Ground-state bootstrap of a circuit of five Josephson junctions on four islands

Superconducting islands 1, 2, 3 and 4 and the ground, 0, are joined by the junctions 1–0, 2–0, 2–4, 3–0 and 4–0. A junction of the default area, 1, has capacitance C and Josephson energy 3, in units of e²/2C. A further capacitance C joins each of 1–2, 2–3 and 3–4. H = 4nᵀc⁻¹n + V, where c is the capacitance matrix in units of C, nⱼ = −i ∂/∂φⱼ counts Cooper pairs, with no cut-off, and
  V = −3 cos φ₁ − 3 cos φ₂ − 3 cos φ₃ − 3 cos φ₄ − 3 cos(φ₂ − φ₄).
Bound the ground energy E₀ on both sides.

Bounds, including derived ones, are rounded outwards (lower ones down, upper ones up). Gaps and growth factors come from the printed numbers.

Here c = [2, −1, 0, 0; −1, 4, −1, −1; 0, −1, 3, −1; 0, −1, −1, 3], so the charging energy is 2.4n₁² + 1.6n₁n₂ + 0.8n₁n₃ + 0.8n₁n₄ + 1.6n₂² + 1.6n₂n₃ + 1.6n₂n₄ + 1.9n₃² + 1.8n₃n₄ + 1.9n₄². The ground state is invariant under (φ₁, φ₂, φ₃, φ₄) → (−φ₁, −φ₂, −φ₃, −φ₄). For an angle θ, write i[H, θ] = 2κm with [θ, m] = i, and V′ = i[m, V]. The stationarity of m sin tθ is the recursion 2κt⟨m cos tθ m⟩ = ⟨V′ sin tθ⟩ − ½κt³⟨cos tθ⟩. For instance, at t = 1:
  θ = φ₁: κ = 2.4, m = (6n₁ + 2n₂ + n₃ + n₄)/6, V′ = 3 sin φ₁ + sin φ₂ + 0.5 sin φ₃ + 0.5 sin φ₄ + 0.5 sin(φ₂ − φ₄)
    ⟨m cos θ m⟩ = (30 − 24⟨cos φ₁⟩ − 30⟨cos 2φ₁⟩ − 10⟨cos(φ₁ + φ₂)⟩ − 5⟨cos(φ₁ + φ₃)⟩ − 5⟨cos(φ₁ + φ₄)⟩ + 5⟨cos(φ₁ − φ₄)⟩ + 5⟨cos(φ₁ − φ₃)⟩ + 10⟨cos(φ₁ − φ₂)⟩ − 5⟨cos(φ₁ + φ₂ − φ₄)⟩ + 5⟨cos(φ₁ − φ₂ + φ₄)⟩)/96
  θ = φ₂: κ = 1.6, m = 0.5n₁ + n₂ + 0.5n₃ + 0.5n₄, V′ = 1.5 sin φ₁ + 3 sin φ₂ + 1.5 sin φ₃ + 1.5 sin φ₄ + 1.5 sin(φ₂ − φ₄)
    ⟨m cos θ m⟩ = (30 − 16⟨cos φ₂⟩ + 15⟨cos φ₄⟩ − 15⟨cos(φ₁ + φ₂)⟩ + 15⟨cos(φ₁ − φ₂)⟩ − 30⟨cos 2φ₂⟩ − 15⟨cos(φ₂ + φ₃)⟩ − 15⟨cos(φ₂ + φ₄)⟩ + 15⟨cos(φ₂ − φ₄)⟩ + 15⟨cos(φ₂ − φ₃)⟩ − 15⟨cos(2φ₂ − φ₄)⟩)/64

For a real periodic F, H is the local energy ε = (H exp F)/exp F plus a positive form in the operators ∂ⱼ − ∂ⱼF. Take
  F = 0.6 cos φ₁ + 0.5 cos φ₂ + 0.6 cos φ₃ + 0.6 cos φ₄ + 0.7 cos(φ₂ − φ₄)
  ∂₁F = −0.6 sin φ₁
  ∂₂F = −0.5 sin φ₂ − 0.7 sin(φ₂ − φ₄)
  ∂₃F = −0.6 sin φ₃
  ∂₄F = −0.6 sin φ₄ + 0.7 sin(φ₂ − φ₄)
  ε = −1.7815 − 1.56 cos φ₁ − 2.662 cos φ₂ − 1.86 cos φ₃ − 2.14 cos φ₄ + 0.432 cos 2φ₁ + 0.24 cos(φ₁ + φ₂) + 0.144 cos(φ₁ + φ₃) + 0.144 cos(φ₁ + φ₄) − 0.144 cos(φ₁ − φ₄) − 0.144 cos(φ₁ − φ₃) − 0.24 cos(φ₁ − φ₂) + 0.2 cos 2φ₂ + 0.24 cos(φ₂ + φ₃) + 0.24 cos(φ₂ + φ₄) − 1.91 cos(φ₂ − φ₄) − 0.24 cos(φ₂ − φ₃) + 0.342 cos 2φ₃ + 0.324 cos(φ₃ + φ₄) − 0.324 cos(φ₃ − φ₄) + 0.342 cos 2φ₄ + 0.168 cos(φ₁ + φ₂ − φ₄) − 0.168 cos(φ₁ − φ₂ + φ₄) + 0.28 cos(2φ₂ − φ₄) − 0.042 cos(φ₂ + φ₃ − φ₄) + 0.462 cos(φ₂ − 2φ₄) + 0.042 cos(φ₂ − φ₃ − φ₄) + 0.4655 cos(2φ₂ − 2φ₄)
A sum of squares proves ε ≥ −9.8, so E₀ ≥ −9.8.

At level L, an operator O combines products of up to L of V's exponentials, and of up to L − 1 with one nⱼ. Every state has ⟨O†O⟩ ≥ 0, and the ground state is stationary and has ⟨O†[H, O]⟩ ≥ 0 too. The least and greatest ⟨H⟩ that they allow bound E₀, by exactly checked semidefinite duals. The gap is from the lower bound to the best trial energy, relative to the zero-point energy, E₀ − min V ≈ 6.85.

L | operators | lower, from ⟨O†O⟩ alone | lower | upper | gap | seconds
1 | 15 | −8.90 | −8.74 | none | 0.086 | 0.2
2 | 99 | −8.214 | −8.166 | −6.01 | 0.0025 | 120

Trial states give E₀ ≤ −7.51 (a product state) and E₀ ≤ −8.149 (all |nⱼ| ≤ 6). With constraints left out at level 2:

restriction | lower | distance from the best trial energy grows by
no exponential multiplies an nⱼ | −8.30 | ×8.9
no product of two exponentials | −8.246 | ×5.7
no new operator uses φ₄ | −8.175 | ×1.5

The constraints bound other means too. The last two columns are uncertified.

mean of | certified at level 2, with ⟨H⟩ ≤ the trial energy | an optimum of ⟨O†O⟩ ≥ 0 at level 1 | product state
cos φ₁ | [0.654, 0.699] | 0.70 | 0.66
cos φ₂ | [0.7906, 0.7984] | 0.80 | 0.81

With a flux phase of π on junction 2–4 instead, level 2 and a trial state put E₀ in [−5.160, −5.134], higher by at least 2.98. Second-order perturbation theory gives −11.79, which is provably too low. The harmonic approximation min V + ½Σω, with min V ≈ −15 and ω ≈ 2.36, 3.16, 4.32, 4.90, gives −7.63, which is provably too high.